The Neumann gap of a polyomino of 18 squares

· · · A B ·
· C D E F ·
G H I J K L
M N O P Q ·
· R · · · ·

With ∂ψ/∂n = 0 on the boundary of these 18 unit squares, the continuum −∇² has λ₁ = 0. Bound λ₂. How good are the upper bounds from its area and moments?

Bounds are rounded outwards (lower ones down, upper ones up). Widths and ratios come from the printed bounds.

Let m be the mean of ψ on a square. Over adjacent pairs, Σ(m − m′)² ≤ ∫|∇ψ|², and the variance within the squares is at most ∫|∇ψ|²/π². Adding the variances between and within them gives 1/λ₂ ≤ 1/a + 1/π², where a is the gap of the squares' graph Laplacian.

Dropping BF, CH, EJ, FK, MN, NO, OP and PQ leaves a tree. Join every pair of squares by its path. By Cauchy–Schwarz, 18/a is at most the largest total length of the paths through one link.

link | smaller side | sizes | each side's summed distances to it | total length
DI | ABCDEF | 6, 12 | 9, 23 | 6×12 + 12×9 + 6×23 = 318
HI | GHMNR | 5, 13 | 6, 27 | 5×13 + 13×6 + 5×27 = 278
IJ | JKLPQ | 5, 13 | 6, 27 | 5×13 + 13×6 + 5×27 = 278
DE | ABEF | 4, 14 | 4, 36 | 4×14 + 14×4 + 4×36 = 256
JK | KLQ | 3, 15 | 2, 41 | 3×15 + 15×2 + 3×41 = 198
AE | AB | 2, 16 | 1, 51 | 2×16 + 16×1 + 2×51 = 150
GH | GM | 2, 16 | 1, 43 | 2×16 + 16×1 + 2×43 = 134
HN | NR | 2, 16 | 1, 43 | 2×16 + 16×1 + 2×43 = 134
AB | B | 1, 17 | 0, 67 | 17 + 67 = 84
GM | M | 1, 17 | 0, 59 | 17 + 59 = 76
NR | R | 1, 17 | 0, 59 | 17 + 59 = 76
KL | L | 1, 17 | 0, 57 | 17 + 57 = 74
KQ | Q | 1, 17 | 0, 57 | 17 + 57 = 74
EF | F | 1, 17 | 0, 53 | 17 + 53 = 70
JP | P | 1, 17 | 0, 45 | 17 + 45 = 62
CD | C | 1, 17 | 0, 43 | 17 + 43 = 60
IO | O | 1, 17 | 0, 37 | 17 + 37 = 54

So a ≥ 3/53 and λ₂ ≥ 0.0562. The full Laplacian has the diagonal (2, 2, 2, 3, 4, 3, 2, 4, 4, 4, 4, 1, 2, 4, 3, 3, 2, 1). With 0.269 taken off it, the pivots are 1.73, 1.15, 1.73, 2.15, 2.40, 0.925, 1.73, 2.36, 2.29, 1.86, 0.465, −1.42, 1.10, 2.48, 2.77, 3.03, 1.50, 0.0054. Only L's is negative, so a > 0.269 and λ₂ ≥ 0.261. From above, try a bilinear ψ with these corner values:

  ·   ·   · −15 −16 −18   ·
  ·   9   5  −8 −15 −17   ·
 20  14   6  −3 −12 −16 −18
 21  18  10   0  −9 −15 −19
 22  20  15   1  −8 −12   ·
  ·  20  21   ·   ·   ·   ·

Summed from A to R, ∫|∇ψ|² = (228 + 30 + 286 + 796 + 484 + 82 + 168 + 480 + 616 + 540 + 178 + 58 + 52 + 336 + 934 + 492 + 178 + 114)/6 = 3026/3, ∫ψ² = (6666 + 9816 + 2740 + 394 + 3490 + 8140 + 12072 + 5424 + 688 + 1566 + 6172 + 10432 + 14788 + 9096 + 1984 + 822 + 4444 + 13044)/36 = 55889/18 and ∫ψ = −2. Without its mean, ψ gives λ₂ ≤ 0.325. On triangles of diameter h, Crouzeix–Raviart elements with Liu's correction, and conforming linear ones, give these lower and upper bounds:

h | edges | lower | upper | width/upper | time
1 | 119 | 0.282 | 0.325 | 13% | 9 ms
1/2 | 454 | 0.294 | 0.311 | 5.5% | 20 ms
1/4 | 1772 | 0.2991 | 0.3050 | 1.9% | 40 ms
1/8 | 7000 | 0.3008 | 0.3031 | 0.76% | 0.3 s (also bounding λ₃ to λ₆)

From the picture's lower left corner, the centroid is (26/9, 23/9), the variances of x and y are 179/81 and 101/81, and their covariance is 173/324. So 2x + y, less its mean, gives λ₂ ≤ 0.410, which is 1.4 times the table's 0.3031. The disc of equal area (Szegő–Weinberger) gives 1.8412²π/18 ≤ 0.592, or 2.0 times.